Bose–Hubbard model on the plane of coupled ladders at filling 1

Each site of the infinite plane of coupled ladders (a square lattice whose horizontal bonds are, column by column, rungs and links) holds any number of bosons, n = b†b. A site has 2 leg bonds, 1 rung bond and 1 link bond.
H = −Σ_leg K_ij − 2 Σ_rung K_ij − 0.1 Σ_link K_ij + Σ u_i, with K_ij = b_i†b_j + h.c. and u = 4n(n − 1).
Bound e, the lowest energy per site at mean density ⟨n⟩ = 1.

Bounds and percentage ranges are rounded outwards (lower ends down, upper ends up). Gaps and other percentages come from the printed numbers.

Anderson's bound writes H as a sum of overlapping cluster Hamiltonians h, each at least its lowest level. Single bonds need no chemical potential here. Each h conserves N = Σ n, so small N can be diagonalized (levels at or near the minimum are rounded down, to certified floors). For the tail of large N, h is bounded by a sum of one-site floors, since ±K_ij ≤ n_i + n_j.
A leg bond has h = −K₁₂ + (10/41)(u₁ + u₂). On |1, 1⟩, |2, 0⟩ (symmetrized) it is [0, −2; −2, 80/41]. For N = 0…2 the lowest levels are 0, −1, −1.2497. For whole n the floor is (40/41)n² − (81/41)n ≥ n − 84/41 on each end, so h ≥ N − 168/41, which is at least −1.0976 from N = 3 on.
A rung bond has 2 times the h of a leg bond.
A link bond has 0.1 times the h of a leg bond.
So e ≥ −1.2497 + 1/2 × (−2.4994) + 1/2 × (−0.125) ≥ −2.562.

Trial states bound e from above. The best Gutzwiller product of one-site states that was found has probabilities P(0), P(1), … ≈ 0.200, 0.612, 0.176, 0.012, <0.001, … with |⟨b⟩| = 0.90. From its unrounded amplitudes, on-site energy 1.701 and hopping −3.292 give e ≤ −1.591. Products of clusters of 2 sites, holding all the rung bonds, give −1.690. Those of 4 sites, holding 1/2 of the leg bonds and all the rung bonds, give −1.731.

In the table, a cluster's bonds first have equal weights within a class, each with its share of its ends. Then each u, n and bond gets its own weight. The chemical potential is optimized for every entry. Sectors up to the listed N are certified one by one, on symmetric states, which hold the lowest level by Perron–Frobenius. A star is all the bonds at one site. A double star is a bond and every bond that touches it. 'With all neighbours' adds every adjacent site, and all bonds among them. An asterisk means that the tail's floor is reached, so a higher N could do better. Gaps from the reweighted bounds to −1.731 are relative to T = 3.31, the size of the hopping energy in the cluster product.
clusters | sites | N ≤ | states in the largest sector | e ≥ (equal) | e ≥ (reweighted) | gap | seconds
bonds | 2, 2, 2 | 24 | 13 | −2.562 | −2.562 | 25% | 0.2
4-rings | 4, 4 | 8 | 45 | −2.158 | −2.073 | 10% | 0.09
stars | 5 | 19 | 4840 | −2.025 | −1.999* | 8.1% | 3
two 4-rings on one bond | 6, 6, 6 | 13 | 4284 | −2.038 | −1.928 | 6.0% | 3
double stars | 8, 8, 8 | 14 | 58200 | −2.854* | −1.982* | 7.6% | 24
bonds with all neighbours | 8, 8, 8 | 14 | 58200 | −2.594* | −1.939* | 6.3% | 22

For the two 4-rings on one bond, leaving the weights of n, of u or of the bonds unoptimized gives −1.951, −2.028 or −2.033. With all weights free, also making equivalent sites agree on every P(n) up to n = 4 adds nothing visible. Thus −1.928 ≤ e ≤ −1.731, and the Gutzwiller bound is too high by 4.2% to 11% of T.

With the hopping scaled by s, using reweighted two 4-rings on one bond:
s | e ≥ | Gutzwiller e ≤ | its largest |⟨b⟩|
1/4 | −0.105 | 0.000 | 0
1/2 | −0.474 | −0.188 | 0.69
3/4 | −1.123 | −0.812 | 0.84
5/4 | −2.805 | −2.443 | 0.92
3/2 | −3.721 | −3.337 | 0.94
2 | −5.618 | −5.199 | 0.96
As e is concave in s, the true hopping energy at s = 1 is at least (−5.618 + 1.731)/1 = −3.887 and at most (−1.731 + 0.474)/0.5 = −2.514.